Is Seidl's plan optimal for three particles with a Lorentzian repulsion?

On a continuous line, the unit cells from x = 0 to 13 have constant densities ρ = A 0.1, B 0.1, C 0.2, D 0.2, E 0.3, F 0.4, G 0.4, H 0.4, J 0.3, K 0.2, L 0.2, M 0.1, P 0.1. Pairs at distance d repel with w = 16/(d² + 16). V is the least mean repulsion of any plan, a joint distribution of the 3 positions with density ρ.

Bounds on V are rounded outwards (lower ones down, upper ones up), and percentages come from the printed numbers. Numbers after “at least” are rounded down, and those after “within” up, as is the constant κ.

With ∫xρ = 19.5 and ∫x²ρ = 152.400, the mean d² of a pair is at most (152.400 − 380.25/3) = 25.65, which would need a fixed centre of mass. As w is falling and convex in d², V ≥ 1.152.

The running totals of ρ are 0.1, 0.2, 0.4, 0.6, 0.9, 1.3, 1.7, 2.1, 2.4, 2.6, 2.8, 2.9, 3. Seidl's plan puts particles where they reach t, t + 1 and t + 2, for t uniform in (0, 1), moving linearly through
t | positions | repulsion, at the unrounded positions
0 | 0, 5.25, 7.75 | 1.297
0.1 | 1, 5.5, 8 | 1.407
0.2 | 2, 5.75, 8.33 | 1.523
0.3 | 2.5, 6, 8.67 | 1.555
0.4 | 3, 6.25, 9 | 1.589
0.6 | 4, 6.75, 10 | 1.589
0.7 | 4.33, 7, 10.5 | 1.555
0.8 | 4.67, 7.25, 11 | 1.523
0.9 | 5, 7.5, 12 | 1.407
1 | 5.25, 7.75, 13 | 1.297
Integrating over t gives V ≤ 1.502224. The plan would be optimal if w were convex in d, but w is concave below d ≈ 2.31. The tangent at d = 4 stays under w down to 0, and using it on that stretch makes w convex and gives V ≥ 1.471837. The two differ because neighbours come within 2.50.

A plan on cell centres becomes a continuous one, with the same distances, when all particles slide together across their cells. This one gives V ≤ 1.519:
probability | cells | d | repulsion, rounded
0.1 | AFJ | 5, 8, 3 | 0.390 + 0.200 + 0.640 = 1.230
0.1 | BFJ | 4, 7, 3 | 0.500 + 0.246 + 0.640 = 1.386
0.1 | CGJ | 4, 6, 2 | 0.500 + 0.308 + 0.800 = 1.608
0.1 | CHH | 5, 5, 0 | 0.390 + 0.390 + 1.000 = 1.780
0.2 | DGK | 3, 6, 3 | 0.640 + 0.308 + 0.640 = 1.588
0.1 | EGL | 2, 6, 4 | 0.800 + 0.308 + 0.500 = 1.608
0.1 | EHM | 3, 7, 4 | 0.640 + 0.246 + 0.500 = 1.386
0.1 | EHP | 3, 8, 5 | 0.640 + 0.200 + 0.390 = 1.230
0.1 | FFL | 0, 5, 5 | 1.000 + 0.390 + 0.390 = 1.780

For a lower bound, take any plan and round each coordinate up or down at random, independently and without bias, to a mesh of spacing h. That adds a variance of h²/6 on average, so if w″ ≤ κ the repulsion rises by at most κh²/6 for each pair, or κh²/2 in all. Here w″ peaks at d² = 16, and κ = 0.0313 suffices. Whatever the plan, each cell's weight goes equally to its ends, giving node occupations m. So for any potential u on the nodes, the rounded plan costs at least the mesh bound, Σmu + min(repulsion − Σu), minimized over all their configurations. For h = 1, with an optimal u rounded:
x = 0, 1, 2, 3, 4, 5, 6, 7, 8, 9, 10, 11, 12, 13: m = 0.05, 0.1, 0.15, 0.2, 0.25, 0.35, 0.4, 0.4, 0.35, 0.25, 0.2, 0.15, 0.1, 0.05; u = 0, 0.156, 0.327, 0.529, 0.75, 0.971, 1.022, 1.042, 0.991, 0.77, 0.529, 0.327, 0.156, 0
Rounded down, Σmu is 2.2332 and the minimum is −0.7334, with particles at 3, 6 and 9.

Finer meshes, with upper bounds from sliding plans across cells of side h (the best of which stands for V in gap/V), give
h | nodes | mesh bound | κh²/2, rounded up | V ≥ | V ≤ | gap/V | time
1 | 14 | 1.499 | 0.016 | 1.483 | 1.519 | 2.4% | 0.01 s
1/2 | 27 | 1.4996 | 0.0040 | 1.4956 | 1.5074 | 0.79% | 0.01 s
1/4 | 53 | 1.50236 | 0.00098 | 1.50138 | 1.50267 | 0.086% | 0.03 s
1/8 | 105 | 1.50224 | 0.00025 | 1.50199 | 1.50234 | 0.023% | 0.1 s
1/16 | 209 | 1.502210 | 0.000062 | 1.502148 | 1.502252 | 0.0069% | 1 s
1/32 | 417 | 1.502204 | 0.000016 | 1.502188 | 1.502230 | 0.0028% | 7 s

The best of these bounds are 1.502188 ≤ V ≤ 1.502224, so Seidl's plan is within 0.0024%, but not proved optimal. Changing the range in w = s/(d² + s), and taking the better of the mesh h = 1/16 and the bounds from Seidl's plan:
s | V ≥ | V ≤ | Seidl's plan | which is
1 | 0.2172 | 0.2173 | 0.2173 | optimal, as the tangent at d = 1 leaves w unchanged at all its distances
6.25 | 0.9122 | 0.9123 | 0.9123 | optimal, as the tangent at d = 2.5 leaves w unchanged at all its distances
42.25 | 2.0753 | 2.0755 | 2.1041 | too high by at least 1.3%
144 | 2.6009 | 2.6011 | 2.6343 | too high by at least 1.2%